A Jastrow factor for the transverse-field Ising model on an infinite decorated chain of four sites per cell

Each site has a spin ½ with Pauli matrices X, Y, Z, and a string is a product of these. H is the sum of h over all shifts of the site numbers by multiples of 4. Enclose the ground-state energy per cell, e₀, for
  (a) h = 2Z₁Z₂ + 4Z₂Z₃ + 2Z₂Z₄ + 4Z₃Z₇ − X₁ − 2X₂ − 2X₃ − X₄
  (b) h = −Z₁Z₂ − Z₂Z₃ − Z₂Z₄ − Z₃Z₇ − 3X₁ − 3X₂ − 3X₃ − 3X₄

Bounds are rounded outwards (lower ones down, upper ones up). Percentages come from the rounded numbers as printed.

(a) Call a bond broken if its ZZ term is positive, and let ψ be the product of a factor x for each broken bond. No off-diagonal element of H is positive, so the least value of Hψ/ψ is a lower bound (Barta). Flipping a spin multiplies ψ by x for each of its bonds that breaks, and by 1/x for each that heals. Divide the size of each ZZ coupling into shares for its first and second site. Then Hψ/ψ is a sum over sites of a field term, the coefficient of X times those factors, and a bond term, the shares of the broken bonds minus those of the others. Each site can be minimized separately. Take
bond | x | shares of its two sites
1–2 | 1/2 | 3/4, 5/4
2–3 | 2/3 | 7/2, 1/2
2–4 | 1/2 | 5/4, 3/4
3–7 | 3/5 | 2, 2
Each line names a site's bonds, up to shifts, and gives its field term plus its bond term for every pattern, in binary order with 1 for broken (00, 01, 10, 11 for two bonds):
  sites 1 (1–2) and 4 (2–4), x = (1/2), shares (3/4): −1/2 − 3/4, −2 + 3/4; least −5/4
  site 2 (1–2, 2–3, 2–4), x = (1/2, 2/3, 1/2), shares (5/4, 7/2, 5/4): −1/3 − 6, −4/3 − 7/2, −3/4 + 1, −3 + 7/2, −4/3 − 7/2, −16/3 − 1, −3 + 7/2, −12 + 6; least −19/3
  site 3 (3–7, 2–3, 3–7), x = (3/5, 2/3, 3/5), shares (2, 1/2, 2): −12/25 − 9/2, −4/3 − 1/2, −27/25 − 7/2, −3 + 1/2, −4/3 − 1/2, −100/27 + 7/2, −3 + 1/2, −25/3 + 9/2; least −249/50
So e₀ ≥ −5/4 − 19/3 − 249/50 − 5/4 = −1036/75 ≥ −13.8134.

For an upper bound, start from the uniform mixture with X₁ = X₂ = X₄ = 1, Z₃Z₇ = −1, repeated every four sites. With c = cos θ and s = sin θ, U = exp(iθG/2) has U†PU = cP + i·sPG if P anticommutes with G. Apply U, with all its repeats, in turn for
  G = Y₂Z₃, c₁ = 3/5, s₁ = −4/5
  G = Z₂Y₄, c₂ = 21/29, s₂ = −20/29
  G = Y₁Z₂, c₃ = 21/29, s₃ = −20/29
Only products of the fixed strings have nonzero means in the starting state, so ⟨Z₁Z₂⟩ = s₃ = −20/29, ⟨Z₂Z₃⟩ = s₁ = −4/5, ⟨Z₂Z₄⟩ = s₂ = −20/29, ⟨Z₃Z₇⟩ = −1, ⟨X₁⟩ = c₃ = 21/29, ⟨X₂⟩ = c₁c₂c₃ = 1323/4205, ⟨X₃⟩ = 0, ⟨X₄⟩ = c₂ = 21/29. This gives ⟨h⟩ = 2·(−20/29) + 4·(−4/5) + 2·(−20/29) + 4·(−1) − 21/29 − 2·(1323/4205) − 21/29 ≤ −12.0361.

Hence −13.8134 ≤ e₀ ≤ −12.0361, a gap of 15% of the trial energy's depth below the spectrum's mean (at 0). A ring of 12 sites, which the trial state does not fit, gives −10.591 (uncertified).

(b) Take
bond | x | shares of its two sites
1–2 | 4/5 | 1/2, 1/2
2–3 | 7/8 | 3/4, 1/4
2–4 | 4/5 | 1/2, 1/2
3–7 | 6/7 | 1/2, 1/2
The site terms are
  sites 1 (1–2) and 4 (2–4), x = (4/5), shares (1/2): −12/5 − 1/2, −15/4 + 1/2; least −13/4
  site 2 (1–2, 2–3, 2–4), x = (4/5, 7/8, 4/5), shares (1/2, 3/4, 1/2): −42/25 − 7/4, −21/8 − 3/4, −384/175 − 1/4, −24/7 + 3/4, −21/8 − 3/4, −525/128 + 1/4, −24/7 + 3/4, −75/14 + 7/4; least −493/128
  site 3 (3–7, 2–3, 3–7), x = (6/7, 7/8, 6/7), shares (1/2, 1/4, 1/2): −27/14 − 5/4, −21/8 − 1/4, −864/343 − 3/4, −24/7 + 1/4, −21/8 − 1/4, −343/96 + 3/4, −24/7 + 1/4, −14/3 + 5/4; least −41/12
So e₀ ≥ −13/4 − 493/128 − 41/12 − 13/4 = −5287/384 ≥ −13.7683.

For an upper bound, take these blocks side by side (unnormalized, with Z = 1 on ↑), repeated every four sites:
  7|↑↑↑⟩ + 6|↑↑↓⟩ + 5|↑↓↑⟩ + 6|↑↓↓⟩ + 6|↓↑↑⟩ + 5|↓↑↓⟩ + 6|↓↓↑⟩ + 7|↓↓↓⟩ on sites 1, 2 and 3, with ⟨X₁⟩ = ⟨X₃⟩ = 72/73, ⟨X₂⟩ = 71/73, ⟨Z₂⟩ = ⟨Z₃⟩ = 0, ⟨Z₁Z₂⟩ = ⟨Z₂Z₃⟩ = 12/73
  |↑⟩ + |↓⟩ on site 4, with ⟨X₄⟩ = 1, ⟨Z₄⟩ = 0
A term's mean is the product of its parts' means in the blocks. This gives ⟨h⟩ = −12/73 − 12/73 − 3·(72/73) − 3·(71/73) − 3·(72/73) − 3 = −888/73 ≤ −12.1643.

Hence −13.7683 ≤ e₀ ≤ −12.1643, a gap of 13% of the trial energy's depth below the spectrum's mean (at 0). A ring of 12 sites gives −12.352 (uncertified).